Lowest energy at 1 flux quantum per cell in an oblique lattice with plane group p1

A spinless charge in the infinite plane has H = (−i∇ − A)² + V, with

V = −0.2 C₁ − 0.3 C₂ − 0.2 C₃
C₁ = sin x
C₂ = sin y
C₃ = sin(x − y)

The coordinates are the phases bᵢ·r of the cell's reciprocal basis, so ∇² = ∂x² + 0.5∂x∂y + 1.25∂y², with energies in units of ħ²b₁²/2m. Reciprocal vectors G = (h, j) have integer entries, and |G|² = h² + 0.5hj + 1.25j². Lengths are in units of 1/b₁. The field B = curl A is uniform, and B times the cell's area is 2π × 1. Bound the bottom E₀ of the spectrum.

Bounds are rounded outwards (lower ones down, upper ones up) unless marked ≈, and the factors exp(−X/2) and √(1 − exp(−X)) below are rounded up. Percentages come from the printed numbers.

The cell's area is 4π²/√1.1875, so B ≈ 0.1734351, and without V the Landau levels are (2n + 1)B. Term by term V ≥ −(0.2×1 + 0.3×1 + 0.2×1) = −0.7, and subdividing the cell proves V ≥ v = −0.61. Hence E₀ ≥ B + v ≥ −0.437. By the diamagnetic inequality, E₀ is also at least its value with no field, which plane waves put above −0.067. To mix the two, let K = (−i∇ − A)² ≥ B and write H = 0.4K + (0.6K + V). The bracket is at least the bottom of −0.6∇² + V, which plane waves put above −0.109. So E₀ ≥ 0.4B − 0.109 ≥ −0.040, better than either.

Let P project on the lowest Landau level. It turns a wave exp(iG·r) into exp(−X/2) times a unitary, with X = |G|²/2B. These are the waves of V and V²:

wave | G² | sum of coefficients' sizes ≤ | X | exp(−X/2) ≤
C₁ | 1 | 1 | 2.88 | 0.237
C₂ | 1.25 | 1 | 3.604 | 0.165
C₃ | 1.75 | 1 | 5.05 | 0.081
C₄ = cos x | 1 | 1 | 2.88 | 0.237
C₅ = cos y | 1.25 | 1 | 3.604 | 0.165
C₆ = cos(x − y) | 1.75 | 1 | 5.05 | 0.081
C₇ = cos(x + y) | 2.75 | 1 | 7.93 | 0.019
C₈ = cos 2x | 4 | 1 | 11.5 | 0.004
C₉ = cos(2x − y) | 4.25 | 1 | 12.3 | 0.003
C₁₀ = cos(x − 2y) | 5 | 1 | 14.4 | 0.001
C₁₁ = cos 2y | 5 | 1 | 14.4 | 0.001
C₁₂ = cos(2x − 2y) | 7 | 1 | 20.2 | 0.001

So ‖PVP‖ ≤ 0.2×0.237 + 0.3×0.165 + 0.2×0.081 = 0.1131. Each wave leaks out of the level with amplitude √(1 − exp(−X)), so the squared coupling to higher levels is at most (0.2×0.972 + 0.3×0.987 + 0.2×0.997)² ≤ 0.476. It's also at most ‖PV²P‖, and
V² = 0.085 − 0.06 C₄ + 0.04 C₅ + 0.06 C₆ − 0.06 C₇ − 0.02 C₈ − 0.04 C₉ + 0.06 C₁₀ − 0.045 C₁₁ − 0.02 C₁₂
makes that at most 0.085 + 0.06×0.237 + 0.04×0.165 + 0.06×0.081 + 0.06×0.019 + 0.02×0.004 + 0.04×0.003 + 0.06×0.001 + 0.045×0.001 + 0.02×0.001 ≤ 0.113. The two blocks of H are at least B − 0.1131 ≥ 0.0603 and 3B + v ≥ −0.0897. The 2×2 matrix with that diagonal and squared coupling 0.113 gives E₀ ≥ −0.360, which is no improvement. From above, the level's Gaussian state damps each wave by exp(−X). Centred at (1/2, 1/2)π, where C₁ ≈ 1.00, C₂ ≈ 1.00 and C₃ ≈ 0, it gives E₀ ≤ 0.155.

The unitaries for (1, 0) and (0, 1) commute up to exp(±2πi × 1), so they reduce to plain phases exp(iθ₁) and exp(iθ₂). Now let P keep N levels. At each θ, Ritz's method gives an upper bound. Any E < (2N + 1)B + v is a lower one if no eigenvalue falls below it on subtracting [PV²P − (PVP)²]/[(2N + 1)B + v − E] (Schur). The best state's energy is stationary in θ, so a grid of half-spacing δ misses it by at most ½Σ|V(G)|(|h| + |j|)²δ² ≈ 0.650δ², an allowance that the lower bounds include.

N | (2N + 1)B + v | E₀ ≥ | E₀ ≤ | width/(B − E₀) | allowance for θ | time
1 | −0.09 | −0.320 | 0.073 | 269% | 0.0022 | 0.6 s
2 | 0.26 | −0.124 | 0.072 | 134% | 0.0022 | 0.7 s
4 | 0.95 | −0.003 | 0.052 | 38% | 0.00024 | 0.6 s
8 | 2.34 | 0.0259 | 0.0293 | 2.3% | 2.7×10⁻⁵ | 0.8 s
32 | 10.66 | 0.027068 | 0.027096 | 0.019% | 2.7×10⁻⁵ | 1.5 s

So 0.027068 ≤ E₀ ≤ 0.027096, and the lattice lowers the energy by between 0.146339 and 0.146368. The lowest level's upper bound alone finds 69% of the proved 0.146339. At other fields:

flux quanta | B | E₀ | B − E₀
0 | 0 | [−0.067, −0.066] | [0.066, 0.067]
1 | 0.1734351 | [0.027068, 0.027096] | [0.146339, 0.146368]
2 | 0.3469 | [0.147, 0.148] | [0.198, 0.200]